Two-dimensional NH⁷⁺ at a bond length of 0.04: a lower bound from the local energy, built term by term

An electron moves in the xz plane around two fixed nuclei on the z axis: A, of charge 7, at z = −0.02, and B, of charge 1, at z = 0.02. Its distances are a from A and b from B. E is the ground-state energy. In atomic units, without the constant Coulomb energy between A and B,
  H = −∇²/2 + V, with V = −7/a − 1/b.
A large variational calculation gives E ≈ −119.320 (computed), and the continuum starts at 0. The task is to prove a lower bound without a basis set.

Use the elliptic coordinates λ = 25(a + b) and μ = 25(a − b), and let p = λ² − μ², so that λ ≥ 1, −1 ≤ μ ≤ 1 and V = 300μ/p − 400λ/p. The lowest state is unique and has no nodes, so it is a function of λ and μ. With Δ = ∇²,
  |∇λ|² = 2500(λ² − 1)/p, |∇μ|² = 2500(1 − μ²)/p, ∇λ·∇μ = 0, Δλ = 2500λ/p, Δμ = −2500μ/p.

The local energy of φ = exp(−S) is
  W = Hφ/φ = V + ΔS/2 − |∇S|²/2.
For any state ψ of this form, integration by parts gives ⟨ψ|H − W|ψ⟩ = ∫|∇ψ − ψ∇φ/φ|²/2 ≥ 0, so E ≥ inf W (Barta's inequality). Here S must be finite inside the region. It may have cusps, but no kink across a line, which would add a delta function to W. W is concave in the coefficients of S, so optimizing them is a convex problem with one constraint for each configuration, and only a few constraints are active. Adding a multiple of f to S changes W at the rate Δf/2 − ∇S·∇f. It can raise the best bound by at most its coefficient times the sum of these rates, weighted by the active constraints' Lagrange multipliers. Limits are for ε → 0⁺. Where W diverges, the constraint is that its leading coefficient is not negative, and the rates are those of that coefficient. The rates use the printed coefficients. Multipliers and optimized values are only computed. The multipliers add up to 1, apart from those where W diverges, and negligible ones are left out. “Proved” means that W ≥ the bound, with its denominators cleared, was verified rigorously for all configurations by Bernstein subdivision. Proved bounds are rounded down, and the gaps and their percentages come from the bounds and E as printed.

Start with S = αλ + βμ, for which
  W = −1250α²(λ² − 1)/p − 1250β²(1 − μ²)/p + 50(25α − 8)λ/p + 50(6 − 25β)μ/p.
With β = 0.24 and α = 0.32, E ≥ −128 is proved, which leaves a gap of 8.7 to the computed E.
At the optimum, the active constraints are:
  (1) λ = 6, μ = 1 (on the axis, 0.10 from B): W = −1250α² + 1500α/7 − 250β/7 − 60, multiplier 1
  (2) λ = 1, μ = ε − 1 (at A): εW → 625α + 625β − 350, multiplier 0.5
  (3) λ = 1 + ε, μ = 1 (at B): εW → 625α − 625β − 50, multiplier 0.44
Constraint (1) lies on μ = 1, where
  W = −1250α² + 50(6 − 25β)/(λ² − 1) + 50(25α − 8)λ/(λ² − 1).

Each new term comes from a scan of simple ones, with constants sized from the variational wave function. Every candidate in turn is added, with all the coefficients roughly optimized, and one is picked by how much of the gap it closes, with a penalty for a long Δf. The other candidates shown are sampled afterwards, favouring those that gain, but leaving out any that beat it or nearly tie. Pairs of the candidates shown are tried too, though some may be skipped. A pair is kept only if it looks clearly better than those tried that include the term picked and have no tiny coefficient. The search also tries dropping a term that it added earlier, or changing any constant in it. These tries are reported only when they are adopted.

Round 1. About 45 candidates are tried for a term γf, including these:
  f = λ/(3 + λ), Δf = (2500λ/(3 + λ) + 2500(2 − 3λ²)/(3 + λ)² + 5000(λ³ − λ)/(3 + λ)³)/p.
  f = ln(3 − μ²), Δf = (5000(2μ² − 1)/(3 − μ²) + 10000(μ⁴ − μ²)/(3 − μ²)²)/p.
  f = λ², Δf = 5000(2λ² − 1)/p. It makes ε²W → −5000γ² at λ = 1/ε + 1, μ = 0, so γ = 0.
  f = ln(4 − μ), Δf = (2500μ/(4 − μ) − 2500(1 − μ²)/(4 − μ)²)/p.
  f = μ⁴, Δf = 10000(3μ² − 4μ⁴)/p.
  f = ln(1.5 − μ), Δf = (2500μ/(1.5 − μ) − 2500(1 − μ²)/(1.5 − μ)²)/p.
  f = ln(3 + μ), Δf = (2500(μ² − 1)/(3 + μ)² − 2500μ/(3 + μ))/p.
With all the coefficients optimized again:
  f | rates at (1), (2), (3) | weighted sum | best γ | bound
  λ/(3 + λ) | −32, 120, 120 | 81 | no gain (meaning under about 1% of what is left to gain)
  ln(3 − μ²) | 36, 630, 630 | 630 | 0.021 | −122.3
  ln(4 − μ) | 12, −130, 210 | 39 | 0.32 | −121.2
  μ⁴ | −140, −2500, −2500 | −2500 | −0.0034 | −124.1
  ln(1.5 − μ) | 71, −250, 1300 | 520 | 0.031 | −123.8
  ln(3 + μ) | −8.9, 310, −160 | 76 | 0.13 | −123.0
Keep ln(4 − μ), so that S = αλ + βμ + γ ln(4 − μ).
With γ = 0.3, β = 0.318 and α = 0.306, E ≥ −121.31 is proved, which leaves a gap of 2.0.
At the optimum, the active constraints are:
  (1) λ = 2.11, μ = 0.42 (0.034 from B): multiplier 0.61
  (2) λ = 2.1, μ = −1 (on the axis, 0.022 from A): multiplier 0.39
Constraint (2) lies on μ = −1, where
  W = −1250α² + 50(25β − 5γ − 6)/(λ² − 1) + 50(25α − 8)λ/(λ² − 1).

Round 2. About 45 candidates are tried for a term δf, including these:
  f = μ⁴/λ², Δf = 15000(2μ²/λ² − μ⁴/λ⁴ − 2μ⁴/λ²)/p.
  f = ln(1.5 − μ²), Δf = (5000(2μ² − 1)/(1.5 − μ²) + 10000(μ⁴ − μ²)/(1.5 − μ²)²)/p.
  f = ln(2 − μ), Δf = (2500μ/(2 − μ) − 2500(1 − μ²)/(2 − μ)²)/p.
  f = λμ², Δf = 2500λ(2 − 3μ²)/p.
  f = ln(3 − μ²).
  f = μ⁴.
  f = ln(1 + λ), Δf = (2500λ/(1 + λ) − 2500(λ² − 1)/(1 + λ)²)/p.
With all the coefficients optimized again:
  f | rates at (1), (2) | weighted sum | best δ | bound
  μ⁴/λ² | 110, 52 | 87 | 0.00068 | −121.19
  ln(1.5 − μ²) | −310, 1500 | 400 | 0.00026 | −121.19
  ln(2 − μ) | 53, −120 | −14 | −0.022 | −120.94
  λμ² | 600, −1500 | −220 | −0.0012 | −121.11
  ln(3 − μ²) | −120, 370 | 71 | 0.0021 | −121.14
  μ⁴ | 440, −1500 | −320 | −0.00018 | −121.20
  ln(1 + λ) | −100, −130 | −110 | −0.013 | −119.83
Keep ln(1 + λ), so that S = αλ + βμ + γ ln(4 − μ) + δ ln(1 + λ).
With δ = −0.013, γ = 0.3, β = 0.3174 and α = 0.3091, E ≥ −119.84 is proved, which leaves a gap of 0.52.
At the optimum, the active constraints are:
  (1) λ = 3, μ = 0.4 (0.052 from B): multiplier 0.56
  (2) λ = 3.1, μ = −1 (on the axis, 0.042 from A): multiplier 0.35
  (3) λ = 1, μ = 0.42 (between A and B, 0.012 from B): multiplier 0.09
  (4) λ = 1, μ = ε − 1 (at A): εW → 625α + 625β − 125γ + 625δ/2 − 350, multiplier 0.2
Constraint (3) lies on λ = 1, where
  W = 25(50α + 25δ − 16)/(1 − μ²) + 50(6 − 25β)μ/(1 − μ²) + 1250γμ/((1 − μ²)(4 − μ)) − 1250γ/(4 − μ)² − 1250(β − γ/(4 − μ))².

Round 3. Try other constants in the term ln(4 − μ), written as ln(1 + k − μ):
  k = 0.5: −122.91
  k = 1: −121.42
  k = 10: −119.73
Keep k = 10, so that S = αλ + βμ + γ ln(11 − μ) + δ ln(1 + λ).
With δ = −0.013, γ = 2.2, β = 0.4424 and α = 0.3089, E ≥ −119.74 is proved, which leaves a gap of 0.42.
At the optimum, the active constraints are:
  (1) λ = 3.06, μ = 1 (on the axis, 0.041 from B): multiplier 0.56
  (2) λ = 3.01, μ = −0.63 (0.048 from A): multiplier 0.32
  (3) λ = 1, μ = −0.63 (between A and B, 0.0074 from A): multiplier 0.12
  (4) λ = 1 + ε, μ = 1 (at B): εW → 625α − 625β + 62.5γ + 312.5δ − 50, multiplier 0.018

Round 4. About 45 candidates are tried for a term ηf, including these:
  f = ln(5 + λ² − μ²), Δf = (10000(λ² − μ² − λ⁴ + μ⁴)/(5 + λ² − μ²)² − 10000(1 − λ² − μ²)/(5 + λ² − μ²))/p.
  f = ln(3 − μ²).
  f = λμ, Δf = 0.
  f = 1/(4 − μ), Δf = (5000(1 − μ²)/(4 − μ)³ − 2500μ/(4 − μ)²)/p.
With all the coefficients optimized again:
  f | rates at (1), (2), (3), (4) | weighted sum | best η | bound
  ln(5 + λ² − μ²) | −190, −190, 380, 500 | −110 | −0.00080 | −119.68
  ln(3 − μ²) | 150, −65, −930, 630 | −37 | −0.0024 | −119.65
  λμ | −760, 320, −630, 0 | −400 | no gain
  1/(4 − μ) | −17, 3.9, 57, −69 | −2.7 | −0.14 | −119.46
Keep 1/(4 − μ), so that S = αλ + βμ + γ ln(11 − μ) + δ ln(1 + λ) + η/(4 − μ).
With η = −0.14, δ = −0.0134, γ = 1.64, β = 0.40067 and α = 0.3085, E ≥ −119.464 is proved, which leaves a gap of 0.14.
At the optimum, the active constraints are:
  (1) λ = 3.04, μ = 0.71 (0.047 from B): multiplier 0.57
  (2) λ = 3.04, μ = −0.73 (0.046 from A): multiplier 0.33
  (3) λ = 1, μ = −0.73 (between A and B, 0.0054 from A): multiplier 0.08
  (4) λ = 1, μ = 0.7 (between A and B, 0.0060 from B): multiplier 0.02

Round 5. About 40 candidates are tried for a term ζf, including these:
  f = μ⁴.
  f = μ/λ, Δf = −5000μ/(λ³p).
  f = ln(2 + μ), Δf = (2500(μ² − 1)/(2 + μ)² − 2500μ/(2 + μ))/p.
  f = μ⁵, Δf = 12500(4μ³ − 5μ⁵)/p.
With all the coefficients optimized again:
  f | rates at (1), (2), (3), (4) | weighted sum | best ζ | bound
  μ⁴ | 240, 320, 5900, 4200 | 800 | 0.000086 | −119.403
  μ/λ | 37, −61, 3300, −4000 | 180 | no gain
  ln(2 + μ) | −59, 14, 260, −1000 | −28 | −0.0021 | −119.411
  μ⁵ | 340, −420, −7900, 5800 | −460 | −0.000049 | −119.440
Keep μ⁴, so that S = αλ + βμ + γ ln(11 − μ) + δ ln(1 + λ) + η/(4 − μ) + ζμ⁴.
With ζ = 0.00009, η = −0.13, δ = −0.0135, γ = 1.7, β = 0.40556 and α = 0.30842, E ≥ −119.407 is proved, which leaves a gap of 0.087.

In all, S = 0.30842λ + 0.40556μ + 1.7 ln(11 − μ) − 0.0135 ln(1 + λ) − 0.13/(4 − μ) + 0.00009μ⁴
gives E ≥ −119.407. The gap is 1.0% of the first one, and 0.073% of the binding energy. Optimized, all the terms give −119.403, and leaving out one that was added earlier would give:
  without ln(11 − μ): −120.36
  without ln(1 + λ): −120.89
  without 1/(4 − μ): −119.66